The cost of spin 8 in Sm³⁰⁺

In atomic units and in the continuum, 32 electrons around a fixed charge 62 have H = Σ (pᵢ²/2 − 62/rᵢ) + Σ 1/rᵢⱼ, with 496 pairs. E is the lowest energy, and E′ the lowest with 24 spins up and 8 down (total spin at least 8). Bound Δ = E′ − E.

Final and intermediate bounds are rounded outwards (lower ones down, upper ones up), with their coefficients rounded in the safe direction. Percentages come from the printed numbers.

1. Bare shells. Each spin has n² places at −1922/n². Freely filled, the shells hold 2, 8, 18, 4. At spin 8 they hold 1, 4, 9, 10 up and 1, 4, 3 down. Without repulsion,
E ≥ −1922·(2 + 8/4 + 18/9 + 4/16) = −24025/2 ≥ −12013,
E′ ≥ −1922·(2 + 8/4 + 12/9 + 10/16) = −137423/12 ≥ −11452.

2. Screened shells. Let v = δ/(e^(δr) − 1). Lowering the centrifugal 1/r² to v² + δv makes −62v solvable (Eckart), with levels −(62/n − nδ/2)²/2 for all ℓ < n. Once n²δ ≥ 124 a level counts as 0, which is higher. The two fillings give at least
S = −(62 − δ/2)² − 4(31 − δ)² − 9(62/3 − 3δ/2)² = −11532 + 868δ − 49δ²/2, if δ ≥ 31/4, which unbinds n = 4 and leaves 4 of the 32 at zero energy;
S′ = −(62 − δ/2)² − 4(31 − δ)² − 6(62/3 − 3δ/2)² = −30752/3 + 682δ − 71δ²/4, if δ ≥ 31/4, which unbinds n = 4 and leaves 10 of the 32 at zero energy.
A cloud with potential Q(1/r − v) turns p²/2 − 62/r into Q/62 of the screened operator plus 1 − Q/62 of the bare one, and each is filled separately.

3. Onsager's inequality. The kernel (1 − e^(−μr))/r < 1/r is positive definite, and completing its square about a potential u(r)/r with u(0) = 0 gives Σ 1/rᵢⱼ ≥ Σ u(rᵢ)/rᵢ − ½∫(u′² + u″²/μ²)dr − 16μ. For u = Q(1 − rv) the integral term is Q²(δ + δ³/(5μ²))(15 − π²)/36, and (15 − π²)/36 < 1/7. Here and below, the rows show each energy's best Q from a scan of integers, and one other.
Q = 32, μ = 1.5δ: E ≥ (16/31)S − (15/31)·12013 − (1024/7 + 1024/(35·1.5²) + 32·1.5/2)δ ≥ −11765 + 264.7δ − 12.65δ², at least −10383 for δ = 10.
Q = 36, μ = 1.7δ: E ≥ (18/31)S − (13/31)·12013 − (1296/7 + 1296/(35·1.7²) + 32·1.7/2)δ ≥ −11734 + 278.8δ − 14.23δ², at least −10369 for δ = 9.8.
Q = 32, μ = 1.5δ: E′ ≥ (16/31)S′ − (15/31)·11452 − (1024/7 + 1024/(35·1.5²) + 32·1.5/2)δ ≥ −10832 + 168.7δ − 9.162δ², at least −10056 for δ = 9.2.
Q = 36, μ = 1.7δ: E′ ≥ (18/31)S′ − (13/31)·11452 − (1296/7 + 1296/(35·1.7²) + 32·1.7/2)δ ≥ −10755 + 170.8δ − 10.31δ², at least −10048 for δ = 8.3.

4. Trial states. For this bound, take the fillings 1s² 2p⁶ 2s² 3d¹⁰ 3s² 3p⁶ 4f⁴ and 1s² 2p⁶ 2s² 3d⁸ 3s¹ 3p³ 4f⁷ 4s¹ 4p², which needn't be the atom's own. Average over determinants and drop exchange. By Newton's theorem each pair repels by at most ⟨1/r⟩ of its later member, so each subshell sees a point charge Z* and can be hydrogenic. Within a nodeless one there is a further factor 1 − C(4n, 2n)/16ⁿ, at most 5/8 for 1s, 0.73 for 2p, 0.78 for 3d and 0.81 for 4f. Some combination of hydrogenic 2p, 3p and 4p is orthogonal to the 2p and 3p already chosen, and serves as 4p with energy at most −Z*²/32; likewise for 2s, 3s, 3p and 4s.
1s²: Z* = 62 − 5/16 = 61.6875, energy −2·61.6875²/2 ≤ −3805
2p⁶: Z* = 62 − 2 − 2.5·0.73 = 58.175, energy −6·58.175²/8 ≤ −2538
2s²: Z* = 62 − 8 − 0.5 = 53.5, energy −2·53.5²/8 ≤ −715
3d¹⁰: Z* = 62 − 10 − 4.5·0.78 = 48.49, energy −10·48.49²/18 ≤ −1306
3s²: Z* = 62 − 20 − 0.5 = 41.5, energy −2·41.5²/18 ≤ −191
3p⁶: Z* = 62 − 22 − 2.5 = 37.5, energy −6·37.5²/18 ≤ −468
4f⁴: Z* = 62 − 28 − 1.5·0.81 = 32.785, energy −4·32.785²/32 ≤ −134
The sum gives E ≤ −9157.
1s²: Z* = 62 − 5/16 = 61.6875, energy −2·61.6875²/2 ≤ −3805
2p⁶: Z* = 62 − 2 − 2.5·0.73 = 58.175, energy −6·58.175²/8 ≤ −2538
2s²: Z* = 62 − 8 − 0.5 = 53.5, energy −2·53.5²/8 ≤ −715
3d⁸ (5↑, 3↓): Z* = 62 − 10 − 3.5·0.78 = 49.27, energy −8·49.27²/18 ≤ −1078
3s¹ (1↑, 0↓): Z* = 62 − 18 = 44, energy −44²/18 ≤ −107
3p³ (3↑, 0↓): Z* = 62 − 19 − 1 = 42, energy −3·42²/18 = −294
4f⁷ (7↑, 0↓): Z* = 62 − 22 − 3·0.81 = 37.57, energy −7·37.57²/32 ≤ −308
4s¹ (1↑, 0↓): Z* = 62 − 29 = 33, energy −33²/32 ≤ −34
4p² (2↑, 0↓): Z* = 62 − 30 − 0.5 = 31.5, energy −2·31.5²/32 ≤ −62
The sum gives E′ ≤ −8941.

Result: Δ ≥ 9157 − 10048 = −891 and Δ ≤ 10369 − 8941 = 1428. The first says less than the trivial Δ ≥ 0, so these bounds don't exclude spin 8 from the ground state. The interval from 0 to 1428 is 255% as wide as the bare value of Δ, which step 1 puts at 12013 − 11452 = 561. A numerical mean field gives −9567 and −9294, so Δ ≈ 273 (uncertified).

Second case. The cost of spin 5 in I²¹⁺. 32 electrons around a fixed charge 53 have H = Σ (pᵢ²/2 − 53/rᵢ) + Σ 1/rᵢⱼ, with 496 pairs. E is the lowest energy, and E′ the lowest with 21 spins up and 11 down (total spin at least 5).

1. Bare shells. Each spin has n² places at −2809/(2n²). Freely filled, the shells hold 2, 8, 18, 4. At spin 5 they hold 1, 4, 9, 7 up and 1, 4, 6 down. Without repulsion,
E ≥ −(2809/2)·(2 + 8/4 + 18/9 + 4/16) = −70225/8 ≥ −8779,
E′ ≥ −(2809/2)·(2 + 8/4 + 15/9 + 7/16) = −823037/96 ≥ −8574.

2. Screened shells. The two fillings give at least
S = −(53 − δ/2)² − 4(53/2 − δ)² − 9(53/3 − 3δ/2)² = −8427 + 742δ − 49δ²/2, if δ ≥ 53/8, which unbinds n = 4 and leaves 4 of the 32 at zero energy;
S′ = −(53 − δ/2)² − 4(53/2 − δ)² − (15/2)(53/3 − 3δ/2)² = −47753/6 + 1325δ/2 − 169δ²/8, if δ ≥ 53/8, which unbinds n = 4 and leaves 7 of the 32 at zero energy.

3. Onsager's inequality. The kernel (1 − e^(−μr))/r < 1/r is positive definite, and completing its square about a potential u(r)/r with u(0) = 0 gives Σ 1/rᵢⱼ ≥ Σ u(rᵢ)/rᵢ − ½∫(u′² + u″²/μ²)dr − 16μ.
Q = 32, μ = 1.5δ: E ≥ (32/53)S − (21/53)·8779 − (1024/7 + 1024/(35·1.5²) + 32·1.5/2)δ ≥ −8567 + 264.7δ − 14.80δ², at least −7384 for δ = 8.9.
Q = 35, μ = 1.6δ: E ≥ (35/53)S − (18/53)·8779 − (1225/7 + 1225/(35·1.6²) + 32·1.6/2)δ ≥ −8547 + 275.7δ − 16.18δ², at least −7373 for δ = 8.5.
Q = 32, μ = 1.5δ: E′ ≥ (32/53)S′ − (21/53)·8574 − (1024/7 + 1024/(35·1.5²) + 32·1.5/2)δ ≥ −8203 + 216.7δ − 12.76δ², at least −7283 for δ = 8.5.
Q = 35, μ = 1.6δ: E′ ≥ (35/53)S′ − (18/53)·8574 − (1225/7 + 1225/(35·1.6²) + 32·1.6/2)δ ≥ −8168 + 223.2δ − 13.96δ², at least −7276 for δ = 8.

4. Trial states.
1s²: Z* = 53 − 5/16 = 52.6875, energy −2·52.6875²/2 ≤ −2775
2p⁶: Z* = 53 − 2 − 2.5·0.73 = 49.175, energy −6·49.175²/8 ≤ −1813
2s²: Z* = 53 − 8 − 0.5 = 44.5, energy −2·44.5²/8 ≤ −495
3d¹⁰: Z* = 53 − 10 − 4.5·0.78 = 39.49, energy −10·39.49²/18 ≤ −866
3s²: Z* = 53 − 20 − 0.5 = 32.5, energy −2·32.5²/18 ≤ −117
3p⁶: Z* = 53 − 22 − 2.5 = 28.5, energy −6·28.5²/18 ≤ −270
4f⁴: Z* = 53 − 28 − 1.5·0.81 = 23.785, energy −4·23.785²/32 ≤ −70
The sum gives E ≤ −6406.
1s²: Z* = 53 − 5/16 = 52.6875, energy −2·52.6875²/2 ≤ −2775
2p⁶: Z* = 53 − 2 − 2.5·0.73 = 49.175, energy −6·49.175²/8 ≤ −1813
2s²: Z* = 53 − 8 − 0.5 = 44.5, energy −2·44.5²/8 ≤ −495
3d¹⁰: Z* = 53 − 10 − 4.5·0.78 = 39.49, energy −10·39.49²/18 ≤ −866
3s²: Z* = 53 − 20 − 0.5 = 32.5, energy −2·32.5²/18 ≤ −117
3p³ (3↑, 0↓): Z* = 53 − 22 − 1 = 30, energy −3·30²/18 = −150
4f⁷ (7↑, 0↓): Z* = 53 − 25 − 3·0.81 = 25.57, energy −7·25.57²/32 ≤ −143
The sum gives E′ ≤ −6359.

Result: Δ ≥ 6406 − 7276 = −870 and Δ ≤ 7373 − 6359 = 1014. The first says less than the trivial Δ ≥ 0, so these bounds don't exclude spin 5 from the ground state. The interval from 0 to 1014 is 495% as wide as the bare value of Δ, which step 1 puts at 8779 − 8574 = 205. A numerical mean field gives −6727 and −6651, so Δ ≈ 76 (uncertified).